Testing the harmonic approximation for a well with an algebraic tail on the line

(a) A particle on the line has H = −d²/dx² + V with V = −8/(1 + x²)² (ħ²/2m = 1). E₀ is its lowest energy. Let C be the estimate of E₀ from the harmonic approximation at the minimum of V. Prove or refute the claim E₀ ≥ C.
(b) As in (a), with V = −12/(1 + x²)².
(c) As in (a), with V = −20/(1 + x²)².

Bounds are rounded outwards (lower ones down, upper ones up), and in the proof C is rounded towards E₀. Gaps and percentages come from the rounded numbers as printed.

(a) The ground state has no node, so work among even states. Put y = 1/(1 + x²) ∈ (0, 1], so that y′ = −2xy², x² = 1/y − 1 and V = −8y².

V is least at x = 0, where V ≈ −8 + 16x², a 1-dimensional oscillator. So C = −8 + 4 = −4.

The state ψ = y^a has ⟨yⁿ⁺¹⟩/⟨yⁿ⟩ = (4a + 2n − 1)/(2(2a + n)), and kinetic energy a(4a − 1)/(2(2a + 1)). So ⟨H⟩ = a(4a − 1)/(2(2a + 1)) − (4a + 1)(4a − 1)/(a(2a + 1)), which has a minimum near a = 1.74, and a = 2 gives E₀ ≤ 7/5 − 63/10 = −49/10 = −4.9. That is less than C, so the claim is false.

A valid lower bound. For real W(x), integrating ‖ψ′ + Wψ‖² by parts gives H = A†A + U, with A = d/dx + W and U = V + W′ − W². As A†A ≥ 0, E₀ ≥ inf U, and a number lies under U if the difference can be written with no negative term. With W = x(ay + by²), U = −(a² + a)y + (a² − 2ab + 2a − 3b − 8)y² + (2ab − b² + 4b)y³ + b²y⁴, and inf U is largest near a = 3.93 and b = −0.926. For W = x(4y − y²),
  W′ = −4y + 11y² − 4y³ and W² = 16y − 24y² + 9y³ − y⁴
  U = −20y + 27y² − 13y³ + y⁴
  U + 5 = 5 − 20y + 27y² − 13y³ + y⁴ = (1 − y)[(y − 2/3)²(119/12 − y) + (3/4)(y − 8/9)²] ≥ 0
so E₀ ≥ −5.

So −5.000 ≤ E₀ ≤ −4.900, a gap of 3.3% of the zero-point energy (3.06). Numerically (uncertified) E₀ ≈ −4.9427. On the same scale the lower bound misses it by 1.9%, and the upper by 1.4%. C = −4 lies above the numerical E₀ by 31% of that scale.

(b) Put y = 1/(1 + x²) ∈ (0, 1], so that y′ = −2xy², x² = 1/y − 1 and V = −12y².

V is least at x = 0, where V ≈ −12 + 24x², a 1-dimensional oscillator. So C = −12 + √24 = 2√6 − 12 > −7.102.

The state ψ = y^a has ⟨yⁿ⁺¹⟩/⟨yⁿ⟩ = (4a + 2n − 1)/(2(2a + n)), and kinetic energy a(4a − 1)/(2(2a + 1)). So ⟨H⟩ = a(4a − 1)/(2(2a + 1)) − 3(4a + 1)(4a − 1)/(2a(2a + 1)), which has a minimum near a = 2.17, and a = 2 gives E₀ ≤ 7/5 − 189/20 = −161/20 = −8.05. That is less than C, so the claim is false.

A valid lower bound. With W = x(ay + by²), U = −(a² + a)y + (a² − 2ab + 2a − 3b − 12)y² + (2ab − b² + 4b)y³ + b²y⁴, and inf U is largest near a = 5.03 and b = −1.15. For W = x(5y − 9y²/8),
  W′ = −5y + 107y²/8 − 9y³/2 and W² = 25y − 145y²/4 + 801y³/64 − 81y⁴/64
  U = −30y + 301y²/8 − 1089y³/64 + 81y⁴/64
  U + 65/8 = (1 − y)[(y − 2/3)²(2157/512 − 81y/64) + (5043/512)(y − 98/123)²] ≥ 0
so E₀ ≥ −65/8 = −8.125.

So −8.125 ≤ E₀ ≤ −8.050, a gap of 1.9% of the zero-point energy (3.93). Numerically (uncertified) E₀ ≈ −8.0744. On the same scale the lower bound misses it by 1.3%, and the upper by 0.62%. C ≈ −7.1010 lies above the numerical E₀ by 25% of that scale.

(c) Put y = 1/(1 + x²) ∈ (0, 1], so that y′ = −2xy², x² = 1/y − 1 and V = −20y².

V is least at x = 0, where V ≈ −20 + 40x², a 1-dimensional oscillator. So C = −20 + √40 = 2√10 − 20 > −13.676.

The state ψ = y^a has ⟨yⁿ⁺¹⟩/⟨yⁿ⟩ = (4a + 2n − 1)/(2(2a + n)), and kinetic energy a(4a − 1)/(2(2a + 1)). So ⟨H⟩ = a(4a − 1)/(2(2a + 1)) − 5(4a + 1)(4a − 1)/(2a(2a + 1)), which has a minimum near a = 2.87, and a = 3 gives E₀ ≤ 33/14 − 715/42 = −44/3 < −14.666. That is less than C, so the claim is false.

A valid lower bound. With W = x(ay + by²), U = −(a² + a)y + (a² − 2ab + 2a − 3b − 20)y² + (2ab − b² + 4b)y³ + b²y⁴, and inf U is largest near a = 6.79 and b = −1.51. For W = x(273y/40 − 31y²/20),
  W′ = −273y/40 + 183y²/10 − 31y³/5 and W² = 74529y/1600 − 108381y²/1600 + 589y³/25 − 961y⁴/400
  U = −85449y/1600 + 105661y²/1600 − 744y³/25 + 961y⁴/400
  U + 589/40 = (1 − y)[(y − 3/4)²(6203/800 − 961y/400) + 16(y − 4/5)² + (1581/12800 − 631y/6400)] ≥ 0
so E₀ ≥ −589/40 = −14.725.

So −14.725 ≤ E₀ ≤ −14.666, a gap of 1.1% of the zero-point energy (5.32). Numerically (uncertified) E₀ ≈ −14.6809. On the same scale the lower bound misses it by 0.83%, and the upper by 0.28%. C ≈ −13.6754 lies above the numerical E₀ by 19% of that scale.